The shared proton in the enol of malonaldehyde

In the enol of malonaldehyde (SMILES O=C/C=C\O), let x be the part of the nuclei's displacement that changes sign when the proton moves from one O to the other, and y the accompanying part that does not, in mass-weighted units of 0.342 and 0.481 √u Å. In cm⁻¹, on the whole plane,

H = −144 ∂²/∂x² − 72.8 ∂²/∂y² + V(x) + 1990(y − x²)², V = −1894.2x² + 1017.1x⁴.

The surface was fitted to MP2/def2-TZVP energies near the valley, for |x| ≤ 1 (rms error 40 cm⁻¹); the rounded numbers define H. With other modes frozen and an approximate barrier, its splittings can be far from the molecule's. Bound the lowest levels that are even and odd in x, E₀ and E₁, and δ = E₁ − E₀. All claims are about this model, not about experiment.

Bounds, including intermediate ones, derived ones and any figure marked "at least", are rounded outwards (lower ones down, upper ones up). Percentages and values of δ come from the printed numbers.

The valley y = x² has minima of −881.9 at x = ±0.965. At each x, the motion in y is an oscillator with ground energy √(72.8·1990) ≥ 380.620. Replacing it by that number lowers H (Brattsev and Epstein's form of the Born–Oppenheimer bound). The remaining −144 d²/dx² + V has certified levels above −323.913 and −141.780, so E₀ and E₁ are at least 56.707 and 238.840.

The same oscillator state, f(x)exp(−a(y − x²)²/2) with a = √(1990/72.8), gives Born and Huang's upper bounds. Its dependence on x adds 2·144·ax² ≤ 1505.8x² to V, and the levels are at most 594.544 and 1238.747. Holding the Gaussian at y = 0.3 instead turns V into 179.1 − 3088.2x² + 3007.1x⁴, and gives 382.772 and 807.802.

For a convergent lower bound, set aside 0.2 of the spring as a fixed oscillator:

1990(y − x²)² = 398(y − 0.3)² + 1592S² − (398/0.8)(x² − 0.3)², S = y − 0.3 − (x² − 0.3)/0.8.

V plus the negative term is about −16339.43 + 4223.82x² + 519.6(x² − 5.6)². So H is two oscillators, with quanta 1559.8 and 340.44, plus squares. Bazley and Fox's S² ≥ SPS, with P the projector on products of N states in x, of one parity, and L in y, and the like for the other square, leaves a finite matrix. The upper ends are Ritz values in (N + 1) × (L + 1) states. Past 8 × 6, each row is the tightest on E₀ of three sizes tried.

N × L | E₀ | E₁ | δ | time
3 × 2 | [−5414, 323] | [−3878, 594] | [−4201, 6008] | 20 ms
4 × 3 | [−2027, 310] | [−548, 566] | [−858, 2593] | 20 ms
6 × 4 | [289, 303] | [536, 560] | [233, 271] | 30 ms
8 × 6 | [298.9, 300.5] | [555.2, 557.0] | [254.7, 258.1] | 30 ms
8 × 11 | [300.082, 300.100] | [556.623, 556.645] | [256.523, 256.563] | 60 ms
11 × 15 | [300.09612, 300.09632] | [556.64144, 556.64165] | [256.54512, 256.54553] | 200 ms

This passes the adiabatic lower bound at 6 × 4. Relative to the zero-point energy 1180, that bound is off by 21%, Born and Huang's by 25% and the fixed Gaussian's by 7.0%. For this model of the enol of malonaldehyde, the best bounds above give 256.54512 ≤ δ ≤ 256.54553. Differences of one-sided bounds are not bounds: the valley alone gives δ ≈ 182.133 (too low), Born and Huang's state gives δ ≈ 644.203 (too high) and the fixed Gaussian gives δ ≈ 425.03 (too high). E₀ lies below the saddle's energy plus the zero-point energy in y, by at least 80.

Gaps and ratios use the printed bounds unless stated. Intermediate decimals and uncertified values are each rounded from full precision.